Power iteration with two-sided bounds for the quantum dimer model on an open ladder of four rungs

The bonds ⟨ij⟩ are 1–2, 1–3, 2–4, 3–4, 3–5, 4–6, 5–6, 5–7, 6–8, 7–8. The states are the coverings of all sites by disjoint bonds. Each way of re-pairing two dimers has amplitude −t, and adds v to the energy of the covering that allows it. Enclose the lowest eigenvalue E₀ for
  (a) t = 1; v = −1
  (b) t = 2; v = 1
  (c) t = 3; v = −2
  (d) t = 3; v = 1

Bounds are rounded outwards (lower ones down, upper ones up). Percentages come from the rounded numbers as printed.

(a) No off-diagonal element is positive, so by Perron–Frobenius some ground state is nonnegative and has every symmetry. Up to the site permutations (1 2)(3 4)(5 6)(7 8) and (1 7)(2 8)(3 5)(4 6), the amplitudes (with their weights) are ψ₁ on [1–2 3–4 5–6 7–8] (1), ψ₂ on [1–2 3–4 5–7 6–8] (2), ψ₃ on [1–2 3–5 4–6 7–8] (1), ψ₄ on [1–3 2–4 5–7 6–8] (1). The weight w counts the configurations that share an amplitude. H is symmetric for the squared norm Σ wψ², and ⟨H⟩ = Σ wψ(Hψ)/Σ wψ². On the amplitudes, H acts as
  (Hψ)₁ = −3ψ₁ − 2ψ₂ − ψ₃
  (Hψ)₂ = −ψ₁ − 2ψ₂ − ψ₄
  (Hψ)₃ = −ψ₁ − ψ₃
  (Hψ)₄ = −2ψ₂ − 2ψ₄

For any positive ψ, E₀ lies between the least and the greatest ratio Hψ/ψ (Collatz–Wielandt), taken entry by entry. A well-chosen constant minus H amplifies the ground state. Apply −H repeatedly, removing common factors. Each row gives valid bounds, rounded outwards, with the first entry that sets each, and the best are kept:
ψ | Hψ | least ratio | greatest ratio
(1, 1, 1, 1) | (−6, −4, −2, −4) | −6.0000 (ψ₁) | −2.0000 (ψ₃)
(3, 2, 1, 2) | (−14, −9, −4, −8) | −4.6667 (ψ₁) | −4.0000 (ψ₃)
(14, 9, 4, 8) | (−64, −40, −18, −34) | −4.5715 (ψ₁) | −4.2500 (ψ₄)
(32, 20, 9, 17) | (−145, −89, −41, −74) | −4.5556 (ψ₃) | −4.3529 (ψ₄)
(145, 89, 41, 74) | (−654, −397, −186, −326) | −4.5366 (ψ₃) | −4.4054 (ψ₄)
The last ψ has ⟨H⟩ = (−94830 − 70666 − 7626 − 24124)/(21025 + 15842 + 1681 + 5476) ≤ −4.4804.

Hence −4.5366 ≤ E₀ ≤ −4.4804, a gap of 3.8% of the trial energy's depth below the best unsymmetrized configuration (at −3). Numerically (uncertified) E₀ ≈ −4.4812, so the lower bound has 99% of the slack.

(b) Now
  (Hψ)₁ = 3ψ₁ − 4ψ₂ − 2ψ₃
  (Hψ)₂ = −2ψ₁ + 2ψ₂ − 2ψ₄
  (Hψ)₃ = −2ψ₁ + ψ₃
  (Hψ)₄ = −4ψ₂ + 2ψ₄

Apply 4 − H repeatedly:
ψ | Hψ | least ratio | greatest ratio
(1, 1, 1, 1) | (−3, −2, −1, −2) | −3.0000 (ψ₁) | −1.0000 (ψ₃)
(7, 6, 5, 6) | (−13, −14, −9, −12) | −2.3334 (ψ₂) | −1.8000 (ψ₃)
(41, 38, 29, 36) | (−87, −78, −53, −80) | −2.2223 (ψ₄) | −1.8275 (ψ₃)
(251, 230, 169, 224) | (−505, −490, −333, −472) | −2.1305 (ψ₂) | −1.9704 (ψ₃)
The last ψ has ⟨H⟩ = −514160/247538 ≤ −2.0770.

Hence −2.1305 ≤ E₀ ≤ −2.0770, a gap of 1.7% of the trial energy's depth below the best unsymmetrized configuration (at 1). Numerically E₀ ≈ −2.0784, so the lower bound has 97% of the slack.

(c) Now
  (Hψ)₁ = −6ψ₁ − 6ψ₂ − 3ψ₃
  (Hψ)₂ = −3ψ₁ − 4ψ₂ − 3ψ₄
  (Hψ)₃ = −3ψ₁ − 2ψ₃
  (Hψ)₄ = −6ψ₂ − 4ψ₄

Apply 1 − H repeatedly:
ψ | Hψ | least ratio | greatest ratio
(1, 1, 1, 1) | (−15, −10, −5, −10) | −15.0000 (ψ₁) | −5.0000 (ψ₃)
(16, 11, 6, 11) | (−180, −125, −60, −110) | −11.3637 (ψ₂) | −10.0000 (ψ₃)
(196, 136, 66, 121) | (−2190, −1495, −720, −1300) | −11.1735 (ψ₁) | −10.7438 (ψ₄)
The last ψ has ⟨H⟩ = (−429240 − 406640 − 47520 − 157300)/(38416 + 36992 + 4356 + 14641) ≤ −11.0237.

Hence −11.1735 ≤ E₀ ≤ −11.0237, a gap of 3.0% of the trial energy's depth below the best unsymmetrized configuration (at −6). Numerically E₀ ≈ −11.0274, so the lower bound has 98% of the slack.

(d) Now
  (Hψ)₁ = 3ψ₁ − 6ψ₂ − 3ψ₃
  (Hψ)₂ = −3ψ₁ + 2ψ₂ − 3ψ₄
  (Hψ)₃ = −3ψ₁ + ψ₃
  (Hψ)₄ = −6ψ₂ + 2ψ₄

Apply 6 − H repeatedly:
ψ | Hψ | least ratio | greatest ratio
(1, 1, 1, 1) | (−6, −4, −2, −4) | −6.0000 (ψ₁) | −2.0000 (ψ₃)
(6, 5, 4, 5) | (−24, −23, −14, −20) | −4.6000 (ψ₂) | −3.5000 (ψ₃)
(60, 53, 38, 50) | (−252, −224, −142, −218) | −4.3600 (ψ₄) | −3.7368 (ψ₃)
(306, 271, 185, 259) | (−1263, −1153, −733, −1108) | −4.2780 (ψ₄) | −3.9621 (ψ₃)
The last ψ has ⟨H⟩ = −1433981/341824 ≤ −4.1950.

Hence −4.2780 ≤ E₀ ≤ −4.1950, a gap of 1.6% of the trial energy's depth below the best unsymmetrized configuration (at 1). Numerically E₀ ≈ −4.1975, so the lower bound has 97% of the slack.